A two-dimensional donor in a disc with a harmonic potential: local-energy bounds

In effective atomic units, H = −½∇² − 1/r + ½r² acts in the 2D continuum region r < 1.5, with ψ = 0 at r = 1.5. States go as e^(imφ). Bound E, the second level with m = −1, from both sides. Levels are counted within that sector.

Bounds, including intermediate ones, are rounded outwards (lower ones down, upper ones up). Gaps and shortfalls come from the printed numbers.

The term ½r² is at least 0. Removing the wall at r = 1.5 lowers every level, to the Coulomb level n = 1 + 3/2 = 5/2, so E ≥ −1²/(2·2.5²) = −0.08000. A share 0.14 of the kinetic energy holds −1/r above its level n = 3/2, −(2/9)/0.14. The other 0.86 sees the empty cavity, whose second level exceeds 10.93, so E ≥ 0.86·10.93 − (2/9)/0.14 ≥ 7.812. The tangent 1/r ≤ (7/32)/r² + 8/7 turns the empty cavity's Bessel order 1 into 3/4. That function's second positive zero exceeds 6.652, so E ≥ 6.652²/4.5 − 8/7 ≥ 8.690.

Put r = 1.5x and write the radial function as r f(x). On 0 < x < 1,
  Hf = [−16x f″ − 48f′ − (48 − 81x³)f]/(72x).
The boundary condition is f(1) = 0. Any such f with one simple node and a bounded local energy e = Hf/f is the second eigenfunction of H − e, with eigenvalue 0, so E lies between the extremes of e. The node is put at x = 1/2. For e to stay finite, f needs f′(0) = −f(0) (the cusp), f″(1) = −3f′(1) and f″(1/2) = −6f′(1/2).

The simplest choice is f = 53 − 53x − 453x² + 1037x³ − 788x⁴ + 204x⁵ = (1 − x)(1 − 2x)(53 + 106x − 241x² + 102x³). Then e = (20176 − 15184x − 201x² + 2862x³ − 6507x⁴ + 2754x⁵)/(1272 + 2544x − 5784x² + 2448x³), which is least at x = 1 and greatest at x = 0, so 8.125 ≤ E ≤ 2522/159.

Degree 7 allows:
  f = (1 − x)(1 − 2x)(5 + 10x − 10x² − 27x³ + 36x⁴ − 12x⁵) = 5 − 5x − 30x² + 23x³ + 97x⁴ − 174x⁵ + 108x⁶ − 24x⁷,
  f′ = −5 − 60x + 69x² + 388x³ − 870x⁴ + 648x⁵ − 168x⁶,
  f″ = −60 + 138x + 1164x² − 3480x³ + 3240x⁴ − 1008x⁵,
  72x·Hf = 4080x − 4080x² − 37947x³ + 92379x⁴ − 77022x⁵ + 20871x⁶ + 9009x⁷ − 14094x⁸ + 8748x⁹ − 1944x¹⁰,
  e = (1360 + 2720x − 7209x² + 3726x³ − 78x⁴ − 729x⁵ + 972x⁶ − 324x⁷)/(120 + 240x − 240x² − 648x³ + 864x⁴ − 288x⁵).
Expand both polynomials in x^j(1 − x)^(7 − j):
j | numerator | denominator | ratio
0 | 1360 | 120 | 11.33
1 | 12240 | 1080 | 11.33
2 | 37671 | 3720 | 10.13
3 | 56081 | 5952 | 9.42
4 | 44736 | 4872 | 9.18
5 | 18663 | 2136 | 8.74
6 | 3979 | 504 | 7.89
7 | 438 | 48 | 9.13
The denominators are positive, so f has no other zero and e is a weighted mean of the ratios. Rows 6 and 0, rounded outwards, prove 7.89 ≤ E ≤ 11.34.

The next level in the sector is Δ ≈ 11.8 higher. Polynomials that share a numerical solution's node, near x = 0.5188, are fitted to flatten e about its energy. Checked exactly, they give:
degree | lower | upper | gap/Δ | seconds
7 | 9.38 | 9.69 | 0.026 | 0.01
9 | 9.530 | 9.545 | 0.0013 | 0.02
11 | 9.53740 | 9.53771 | 2.6e-5 | 0.02
13 | 9.5375594 | 9.5375637 | 3.6e-7 | 0.04

At E ≈ 9.538 the eigenfunction's series begins 1 − x − 4.99x² + 3.86x³ + 8.65x⁴ − 5.62x⁵, and f/5 begins 1 − x − 6x² + 4.6x³ + 19.4x⁴ − 34.8x⁵. The printed f of degree 7 has ⟨r⟩ ≈ 0.7919, against 0.7825 for the eigenfunction (both uncertified). Its bounds are 0.29 Δ apart, while its mean energy is only 8.4e-4 Δ below E (from unrounded values). With the node held at 1/2, the fit of degree 13 gives only 8.5 ≤ E ≤ 10.7, a gap of 0.19 Δ. The comparison bounds fall short of the best upper bound by 0.82 Δ (free atom), 0.15 Δ (shared kinetic energy) and 0.072 Δ (inverse-square tangent).

Local-energy bounds on the lowest level at four values of m:
m | lower | upper
0 | −1.770 | −1.769
1 | 2.187 | 2.188
2 | 5.142 | 5.143
3 | 8.507 | 8.508
So E lies above the lowest levels of m = 0, 1, 2 and 3.